A Bose mixture of 3 + 8 particles with masses 1 and 3

In the 3D continuum (ħ = 1), 3 bosons A of mass 1 and 8 bosons B of mass 3 attract through −g/r, with g = 1 for AA, 1 for BB and 4 for AB. Bound the lowest energy E at zero total momentum.

Final and intermediate bounds are rounded outwards (lower ones down, upper ones up). Gaps come from the printed bounds.

1. Sharing the kinetic energy. Give like pairs k = (pᵢ − pⱼ)/2, and unlike ones, with i in A, k = xpᵢ − ypⱼ, where x + y = 1. Each k is conjugate to its pair's separation, so if the kinetic energy is Σ ak², H is a sum of hydrogen atoms, each at least −g²/(4a). Let S and S′ be each species' sum of p², and ±Q its total momentum. Then Σ k² is (3S − Q²)/4 over AA, (8S′ − Q²)/4 over BB, and 8x²S + 3y²S′ + 2xyQ² over AB. Matching the kinetic energy fixes the three a. The best x below comes from a scan.
x = 1/2: (98/363)(3S − Q²)/4 + (10/363)(8S′ − Q²)/4 + (18/121)(2S + 3S′/4 + Q²/2) = S/2 + S′/6,
so E ≥ −(3·1²/(98/363) + 28·1²/(10/363) + 24·4²/(18/121))/4 ≥ −903.
x = 3/4: (2/27)(3S − Q²)/4 + (2/27)(8S′ − Q²)/4 + (8/81)(9S/2 + 3S′/16 + 3Q²/8) = S/2 + S′/6,
so E ≥ −(3·1²/(2/27) + 28·1²/(2/27) + 24·4²/(8/81))/4 = −8613/8 ≥ −1077.
x = 0.54: (6386/27075)(3S − Q²)/4 + (1066/27075)(8S′ − Q²)/4 + (50/361)(2.3328S + 0.6348S′ + 0.4968Q²) = S/2 + S′/6,
so E ≥ −(3·1²/(6386/27075) + 28·1²/(1066/27075) + 24·4²/(50/361))/4 ≥ −875.

2. Local energy. For ψ > 0, E is at least the least Hψ/ψ (Barta). Take a product of e^(−cr) over pairs, with c = μg and μ the reduced mass. Every 1/r cancels, each pair leaves −c²/(2μ), and each angle leaves −w cos θ, with w the product of the corner's two c over its mass. Maximize each triangle's three angles together. With unit vectors eᵢ along the opposite sides, taken round the triangle, Σ wᵢ cos θᵢ = w₁w₂w₃(Σ 1/wᵢ² − |Σ eᵢ/wᵢ|²)/2. Drop the square, unless one 1/w outweighs the other two: then the maximum is on a line, the two larger w less the smallest. Here c = 1/2 for AA, 3/2 for BB and 3 for AB, and the pairs leave −3·(1/4) − 28·(3/4) − 24·6 = −663/4.
One triangle AAA: w = 1/4, 1/4, 1/4 give at most 3·(1/4)/2 = 0.375
24 triangles AAB: w = 3/2, 3/2, 3 give at most (3·(3/2)/(3/2) + 3·(3/2)/(3/2) + (3/2)·(3/2)/3)/2 = 3.375
84 triangles ABB: w = 9, 3/2, 3/2 give at most (9·(3/2)/(3/2) + 9·(3/2)/(3/2) + (3/2)·(3/2)/9)/2 = 9.125
56 triangles BBB: w = 3/4, 3/4, 3/4 give at most 3·(3/4)/2 = 1.125
So E ≥ −663/4 − 0.375 − 24·3.375 − 84·9.125 − 56·1.125 = −8613/8 ≥ −1077.

3. Product states. Any state bounds E from above, by −V²/(4T) after the best dilation, where V is its attraction and T its kinetic energy less the centre of mass's. N particles of mass m add N(1/m − 1/27)⟨p²⟩/2 to T. Clouds from e^(−ar) and e^(−br) have ⟨1/r₁₂⟩ = ab(a² + 3ab + b²)/(a + b)³, which is 5a/8 at a = b. For e^(−ar²/2) and e^(−br²/2) it's 2√(ab/(π(a + b))). T is 13/9 of an A's ⟨p²⟩ plus 32/27 of a B's.
With A in e^(−4r) and B in e^(−5r), T = (13/9)·16 + (32/27)·25 = 1424/27 and V = 3·5·4/8 + 28·5·5/8 + 96·4·5·(4² + 3·4·5 + 5²)/9³ ≥ 361.00. So E ≤ −361.00²/(4·(1424/27)) ≤ −617.
With A in e^(−r²) and B in e^(−3r²/2), T = 1.5·((13/9)·2 + (32/27)·3) = 29/3 and V = (2/√π)(3·√1 + 28·√(3/2) + 96·√1.2) ≥ 160.74. So E ≤ −160.74²/(4·(29/3)) ≤ −668.

Result: −875 ≤ E ≤ −668. Relative to the trial state's total binding, 668, the gaps are 35.2% (shared kinetic energy at x = 1/2), 61.2% (shared kinetic energy at x = 3/4), 31.0% (shared kinetic energy at x = 0.54) and 61.2% (local energy). Alone, each species' energy is at least −N²(N − 1)mg²/16 (Hall–Post), or −9/8 − 84 in all, so mixing gains at least 582.

Second case. 3 bosons A of mass 1 and 8 bosons B of mass 3 attract through −g/r, with g = 4 for AA, 1 for BB and 2 for AB.

1. Sharing the kinetic energy.
x = 1/2: (98/363)(3S − Q²)/4 + (10/363)(8S′ − Q²)/4 + (18/121)(2S + 3S′/4 + Q²/2) = S/2 + S′/6,
so E ≥ −(3·4²/(98/363) + 28·1²/(10/363) + 24·2²/(18/121))/4 ≥ −459.9.
x = 3/4: (2/27)(3S − Q²)/4 + (2/27)(8S′ − Q²)/4 + (8/81)(9S/2 + 3S′/16 + 3Q²/8) = S/2 + S′/6,
so E ≥ −(3·4²/(2/27) + 28·1²/(2/27) + 24·2²/(8/81))/4 = −499.5.
x = 0.6: (14/75)(3S − Q²)/4 + (4/75)(8S′ − Q²)/4 + (1/8)(2.88S + 0.48S′ + 0.48Q²) = S/2 + S′/6,
so E ≥ −(3·4²/(14/75) + 28·1²/(4/75) + 24·2²/(1/8))/4 = −10851/28 ≥ −387.6.

2. Local energy. Here c = 2 for AA, 3/2 for BB and 3/2 for AB, and the pairs leave −3·4 − 28·(3/4) − 24·(3/2) = −69.
One triangle AAA: w = 4, 4, 4 give at most 3·4/2 = 6
24 triangles AAB: w = 3, 3, 3/4 give at most 3 + 3 − 3/4 = 5.25
84 triangles ABB: w = 9/4, 3/4, 3/4 give at most ((9/4)·(3/4)/(3/4) + (9/4)·(3/4)/(3/4) + (3/4)·(3/4)/(9/4))/2 = 2.375
56 triangles BBB: w = 3/4, 3/4, 3/4 give at most 3·(3/4)/2 = 1.125
So E ≥ −69 − 6 − 24·5.25 − 84·2.375 − 56·1.125 = −463.5.

3. Product states. T is 13/9 of an A's ⟨p²⟩ plus 32/27 of a B's.
With A in e^(−7r) and B in e^(−9r), T = (13/9)·49 + (32/27)·81 = 1501/9 and V = 12·5·7/8 + 28·5·9/8 + 48·7·9·(7² + 3·7·9 + 9²)/16³ ≥ 445.51. So E ≤ −445.51²/(4·(1501/9)) ≤ −297.5.
With A in e^(−r²) and B in e^(−3r²/2), T = 1.5·((13/9)·2 + (32/27)·3) = 29/3 and V = (2/√π)(12·√1 + 28·√(3/2) + 48·√1.2) ≥ 111.56. So E ≤ −111.56²/(4·(29/3)) ≤ −321.8.

Result: −387.6 ≤ E ≤ −321.8. Relative to the trial state's total binding, 321.8, the gaps are 42.9% (shared kinetic energy at x = 1/2), 55.2% (shared kinetic energy at x = 3/4), 20.4% (shared kinetic energy at x = 0.6) and 44.0% (local energy). Alone, each species' energy is at least −N²(N − 1)mg²/16 (Hall–Post), or −18 − 84 in all, so mixing gains at least 219.8.

Third case. 3 bosons A of mass 1 and 8 bosons B of mass 3 attract through −g/r, with g = 1 for AA, 3 for BB and 1 for AB.

1. Sharing the kinetic energy.
x = 1/2: (98/363)(3S − Q²)/4 + (10/363)(8S′ − Q²)/4 + (18/121)(2S + 3S′/4 + Q²/2) = S/2 + S′/6,
so E ≥ −(3·1²/(98/363) + 28·3²/(10/363) + 24·1²/(18/121))/4 ≥ −2331.
x = 3/4: (2/27)(3S − Q²)/4 + (2/27)(8S′ − Q²)/4 + (8/81)(9S/2 + 3S′/16 + 3Q²/8) = S/2 + S′/6,
so E ≥ −(3·1²/(2/27) + 28·3²/(2/27) + 24·1²/(8/81))/4 = −7371/8 ≥ −922.
x = 0.8: (146/3675)(3S − Q²)/4 + (286/3675)(8S′ − Q²)/4 + (9/98)(5.12S + 0.12S′ + 0.32Q²) = S/2 + S′/6,
so E ≥ −(3·1²/(146/3675) + 28·3²/(286/3675) + 24·1²/(9/98))/4 ≥ −894.

2. Local energy. Here c = 1/2 for AA, 9/2 for BB and 3/4 for AB, and the pairs leave −3·(1/4) − 28·(27/4) − 24·(3/8) = −795/4.
One triangle AAA: w = 1/4, 1/4, 1/4 give at most 3·(1/4)/2 = 0.375
24 triangles AAB: w = 3/8, 3/8, 3/16 give at most 3/8 + 3/8 − 3/16 = 0.5625
84 triangles ABB: w = 9/16, 9/8, 9/8 give at most 9/8 + 9/8 − 9/16 ≤ 1.688
56 triangles BBB: w = 27/4, 27/4, 27/4 give at most 3·(27/4)/2 ≤ 10.13
So E ≥ −795/4 − 0.375 − 24·0.5625 − 84·1.688 − 56·10.13 ≥ −922.

3. Product states. T is 13/9 of an A's ⟨p²⟩ plus 32/27 of a B's.
With A in e^(−4r) and B in e^(−13r), T = (13/9)·16 + (32/27)·169 = 6032/27 and V = 3·5·4/8 + 84·5·13/8 + 24·4·13·(4² + 3·4·13 + 13²)/17³ ≥ 776.62. So E ≤ −776.62²/(4·(6032/27)) ≤ −674.
With A in e^(−r²/2) and B in e^(−5r²), T = 1.5·(13/9 + (32/27)·10) = 359/18 and V = (2/√π)(3·√(1/2) + 84·√5 + 24·√(10/11)) ≥ 240.15. So E ≤ −240.15²/(4·(359/18)) ≤ −722.

Result: −894 ≤ E ≤ −722. Relative to the trial state's total binding, 722, the gaps are 223% (shared kinetic energy at x = 1/2), 27.7% (shared kinetic energy at x = 3/4), 23.8% (shared kinetic energy at x = 0.8) and 27.7% (local energy).